A two-dimensional donor in a three-quarter disc: local-energy bounds

In effective atomic units, H = −½∇² − 1/r acts in the 2D continuum region r < 4, 0 < φ < 3π/2, with ψ = 0 at r = 4 and ψ = 0 on the flat part of the boundary. The wave function is regular at r = 0. Bound E, the lowest level with the angular factor sin(2φ/3), from both sides. Levels are counted within that sector.

Bounds, including intermediate ones, are rounded outwards (lower ones down, upper ones up). Gaps and shortfalls come from the printed numbers.

Removing the wall at r = 4 lowers every level, to the Coulomb level n = 2/3 + 1/2 = 7/6, so E ≥ −1²/(2·(7/6)²) ≥ −0.3674. The tangent 1/r ≤ (2/9)/r² + 9/8 turns the empty cavity's Bessel order 2/3 into 0. That function's first positive zero exceeds 2.404, so E ≥ 2.404²/32 − 9/8 ≥ −0.9444.

The angular factor is an eigenfunction of the angular Laplacian with eigenvalue −4/9. Put r = 4x and write the radial function as r^(2/3) f(x). On 0 < x < 1,
  Hf = [−3x f″ − 7f′ − 24f]/(96x).
The boundary condition is f(1) = 0. If f > 0 inside, E lies between the extremes of the local energy e = Hf/f (Barta). For e to stay finite, f needs f′(0) = −(24/7)f(0) (the cusp) and f″(1) = −(7/3)f′(1).

For f = a₀ + a₁x + a₂x² + a₃x³ that means 24a₀ + 7a₁ = 0, a₀ + a₁ + a₂ + a₃ = 0 and 7a₁ + 20a₂ + 39a₃ = 0, so f = 133 − 456x + 495x² − 172x³ = (1 − x)(133 − 323x + 172x²). It has a zero between 0 and 3/4, since f(3/4) = −25/8, and gives no bound.

Degree 4 allows:
  f = (1 − x)(56 − 136x + 129x² − 43x³) = 56 − 192x + 265x² − 172x³ + 43x⁴,
  f′ = −192 + 530x − 516x² + 172x³,
  f″ = 530 − 1032x + 516x²,
  96x·Hf = −692x + 348x² + 1376x³ − 1032x⁴,
  e = (−173 − 86x + 258x²)/(1344 − 3264x + 3096x² − 1032x³).
Expand both polynomials in x^j(1 − x)^(3 − j):
j | numerator | denominator | ratio
0 | −173 | 1344 | −0.129
1 | −605 | 768 | −0.788
2 | −433 | 600 | −0.722
3 | −1 | 144 | −0.007
The denominators are positive, so f has no other zero and e is a weighted mean of the ratios. Rows 1 and 3, rounded outwards, prove −0.788 ≤ E ≤ −0.006. Subdivision sharpens that to −0.486 ≤ E ≤ −0.006, with e least near x = 0.66.

Degree 8 does better:
  f = (1 − x)(287 − 697x + 935x² − 854x³ + 577x⁴ − 281x⁵ + 88x⁶ − 13x⁷) = 287 − 984x + 1632x² − 1789x³ + 1431x⁴ − 858x⁵ + 369x⁶ − 101x⁷ + 13x⁸,
  f′ = −984 + 3264x − 5367x² + 5724x³ − 4290x⁴ + 2214x⁵ − 707x⁶ + 104x⁷,
  f″ = 3264 − 10734x + 17172x² − 17160x³ + 11070x⁴ − 4242x⁵ + 728x⁶,
  96x·Hf = −9024x + 30603x² − 48648x³ + 47166x⁴ − 28116x⁵ + 8819x⁶ − 488x⁷ − 312x⁸,
  e = (−9024 + 21579x − 27069x² + 20097x³ − 8019x⁴ + 800x⁵ + 312x⁶)/(27552 − 66912x + 89760x² − 81984x³ + 55392x⁴ − 26976x⁵ + 8448x⁶ − 1248x⁷).
Expand both polynomials in x^j(1 − x)^(7 − j):
j | numerator | denominator | ratio
0 | −9024 | 27552 | −0.32753
1 | −41589 | 125952 | −0.33020
2 | −87099 | 266880 | −0.32636
3 | −107403 | 327456 | −0.32799
4 | −82581 | 251136 | −0.32883
5 | −39184 | 119808 | −0.32706
6 | −10796 | 32928 | −0.32787
7 | −1324 | 4032 | −0.32837
Rows 1 and 2 prove −0.33020 ≤ E ≤ −0.32636. Subdivision sharpens that to −0.32838 ≤ E ≤ −0.32752, with e least near x = 0.17.

The next level in the sector is Δ ≈ 0.899 higher. Polynomials fitted to flatten e about a numerical solution's energy, checked exactly, give:
degree | lower | upper | gap/Δ | seconds
5 | −0.363 | −0.276 | 0.097 | 0.006
7 | −0.3290 | −0.3272 | 0.0020 | 0.01
9 | −0.328096 | −0.328077 | 2.1e-5 | 0.01
11 | −0.32808662 | −0.32808648 | 1.6e-7 | 0.02

At E ≈ −0.3281 the eigenfunction's series begins 1 − 3.43x + 5.69x² − 6.27x³ + 5.15x⁴ − 3.38x⁵, and f/287 begins 1 − 3.43x + 5.69x² − 6.23x³ + 4.99x⁴ − 2.99x⁵. The printed f of degree 8 has ⟨r⟩ ≈ 1.566, against 1.566 for the eigenfunction (both uncertified). Its bounds are 9.6e-4 Δ apart, while its mean energy is only 3.0e-8 Δ above E (from unrounded values). The comparison bounds fall short of the best upper bound by 0.044 Δ (free atom) and 0.69 Δ (inverse-square tangent).

The sector's lowest level of H + gr² is concave in g, with slope ⟨r²⟩. Local-energy bounds put it above −0.325137 at g = 0.001, above −0.331051 at g = −0.001 and below −0.328086 at g = 0. The two chords give 2.949 ≤ ⟨r²⟩ ≤ 2.965.